Building the Kantorovich potential of five electrons on 12 sites of a triangular lattice

A finite lattice model has five electrons, at most one per site. Along two unit vectors at 60°, the sites are A (1,0), B (2,0), C (3,0), D (0,1), E (1,1), F (2,1), G (3,1), H (0,2), J (1,2), K (3,2), L (1,3), M (2,3):

   A B C
  D E F G
   H J   K
      L M

The Coulomb pair energy 60/r is rounded to w = 60, 35, 30, 23, 20, 17, 17 at squared distances r² = 1, 3, 4, 7, 9, 12, 13. The mean occupations are ρ = A 0.3, B 0.45, C 0.4, D 0.3, E 0.55, F 0.65, G 0.45, H 0.4, J 0.6, K 0.25, L 0.4, M 0.25. A plan is a mixture of configurations (lists of occupied sites) with these means, and V is the least mean repulsion of any plan. No quantum state with these occupations has less.

The pair energies are
   B  C  D  E  F  G  H  J  K  L  M
A 60 30 60 60 35 23 35 30 17 20 17
B    60 35 60 60 35 30 35 23 23 20
C       23 35 60 60 23 30 30 23 23
D          60 30 20 60 35 17 23 17
E             60 30 60 60 23 30 23
F                60 35 60 35 35 30
G                   23 35 60 30 35
H                      60 20 35 23
J                         30 60 35
K                            35 60
L                               60

Given any potential u on the sites, call a configuration's repulsion minus its sum of u its net energy. If c is the lowest of the 792 net energies, averaging gives V ≥ c + Σ u_i ρ_i. Start from the Fermi–Amaldi potential, 4/5 of Σ_{j≠i} w_ij ρ_j, rounded: u = A 137, B 155, C 142, D 134, E 170, F 169, G 139, H 142, J 159, K 120, L 127, M 116. The lowest is BDGJM, with c = 302 − 155 − 134 − 139 − 159 − 116 = −401, so V ≥ −401 + 735.75 = 334.75.

If every lowest configuration has at most k electrons in a set S, but ρ(S) > k, raising u on S by δ gains δ(ρ(S) − k), until a fuller configuration ties. Each step scans many sets for an S with a large gain. It lists the configurations that are lowest, then one that ties with them soonest and its present net energy.
1. S = EFJ has ρ = 1.8 but gets 1 from BDGJM. ACEJK has 2 there, at 345 − 137 − 142 − 170 − 159 − 120 = −383, so δ = 18. Now u = (137, 155, 142, 134, 188, 187, 139, 142, 177, 120, 127, 116), c = −419, V ≥ 349.15.
2. S = BCEFGHJL has ρ = 3.9 but gets 3 from ACEJK, BDGJM. BEGHL has 5 there, at 356 − 155 − 188 − 139 − 142 − 127 = −395, so δ = 24/2 = 12. Now u = (137, 167, 154, 134, 200, 199, 151, 154, 189, 120, 139, 116), c = −455, V ≥ 359.95.
3. S = FGK has ρ = 1.35 but gets 1 from ACEJK, BDGJM, BEGHL, BEGJM. AFGHL has 2 there, at 331 − 137 − 199 − 151 − 154 − 139 = −449, so δ = 6. Now u = (137, 167, 154, 134, 200, 205, 157, 154, 189, 126, 139, 116), c = −461, V ≥ 362.05.
4. S = ABCDEFGHJ has ρ = 4.1 but gets 4 from ACEJK, AFGHL, BDFJK, BDGJM, BEGHL, BEGJM. BDFGJ has 5 there, at 405 − 167 − 134 − 205 − 157 − 189 = −447, so δ = 14. Now u = (151, 181, 168, 148, 214, 219, 171, 168, 203, 126, 139, 116), c = −517, V ≥ 363.45.
5. S = CFJLM has ρ = 2.3 but gets at most 2 from ACEJK, AFGHL, BDFGJ, BDFJK, BDGJM, BEGHL, BEGJM. ACFHL has 3 there, at 331 − 151 − 168 − 219 − 168 − 139 = −514, so δ = 3. Now u = (151, 181, 171, 148, 214, 222, 171, 168, 206, 126, 142, 119), c = −523, V ≥ 364.35.
6. S = EFJL has ρ = 2.2 but gets at most 2 from ACEJK, ACFHL, AFGHL, BDFGJ, BDFJK, BDGJM, BEGJM, CDFJK, CDFJM. CEFHL has 3 there, at 396 − 171 − 214 − 222 − 168 − 142 = −521, so δ = 2. Now u = (151, 181, 171, 148, 216, 224, 171, 168, 208, 126, 144, 119), c = −527, V ≥ 364.75.

No set is short now, yet the lowest configurations still can't be mixed into ρ. Maximizing over all potentials at once, a linear program, gives u = (154, 181, 166, 152, 219, 221, 166, 170, 212, 121, 147, 117), c = −527 and V ≥ 364.95. Its lowest configurations do yield a plan, which attains that bound:
probability | configuration | repulsion | sum of u
0.25 | BEGJM | 60 + 35 + 35 + 20 + 30 + 60 + 23 + 35 + 35 + 35 = 368 | 895
0.15 | ACFHL | 30 + 35 + 35 + 20 + 60 + 23 + 23 + 35 + 35 + 35 = 331 | 858
0.15 | BDFJK | 35 + 60 + 35 + 23 + 30 + 35 + 17 + 60 + 35 + 30 = 360 | 887
0.15 | CEFHL | 35 + 60 + 23 + 23 + 60 + 60 + 30 + 35 + 35 + 35 = 396 | 923
0.05 | ACEJK | 30 + 60 + 30 + 17 + 35 + 30 + 30 + 60 + 23 + 30 = 345 | 872
0.05 | AFGHJ | 35 + 23 + 35 + 30 + 60 + 35 + 60 + 23 + 35 + 60 = 396 | 923
0.05 | AFGHL | 35 + 23 + 35 + 20 + 60 + 35 + 35 + 23 + 30 + 35 = 331 | 858
0.05 | BDFGJ | 35 + 60 + 35 + 35 + 30 + 20 + 35 + 60 + 60 + 35 = 405 | 932
0.05 | CDEJK | 23 + 35 + 30 + 30 + 60 + 35 + 17 + 60 + 23 + 30 = 343 | 870
0.05 | DEFGL | 60 + 30 + 20 + 23 + 60 + 30 + 30 + 60 + 35 + 30 = 378 | 905
Hence V = 0.25·368 + 0.15·331 + 0.15·360 + 0.15·396 + 0.05·345 + 0.05·396 + 0.05·331 + 0.05·405 + 0.05·343 + 0.05·378 = 364.95, which is 95.24 below the mean field, Σ_{i<j} w_ij ρ_i ρ_j = 460.19. Relative to that 95.24, the gap was 32% initially, 17% after step 1, 3.0% after step 3, 0.63% after step 5 and 0.21% after step 6.

Other starting points would have given:
trial potential | u, rounded | lowest | V ≥ | gap
zero | 0, 0, 0, 0, 0, 0, 0, 0, 0, 0, 0, 0 | ACHKL | 268 | 102%
the Hartree potential Σ_{j≠i} w_ij ρ_j | 172, 193, 178, 167, 213, 211, 174, 178, 199, 150, 159, 146 | BDGJM | 343.55 | 22%
the potential of ρ less the one unit of charge nearest the site (its own first) | 130, 160, 142, 125, 186, 190, 141, 142, 175, 106, 123, 103 | BDGJM | 355.8 | 9.6%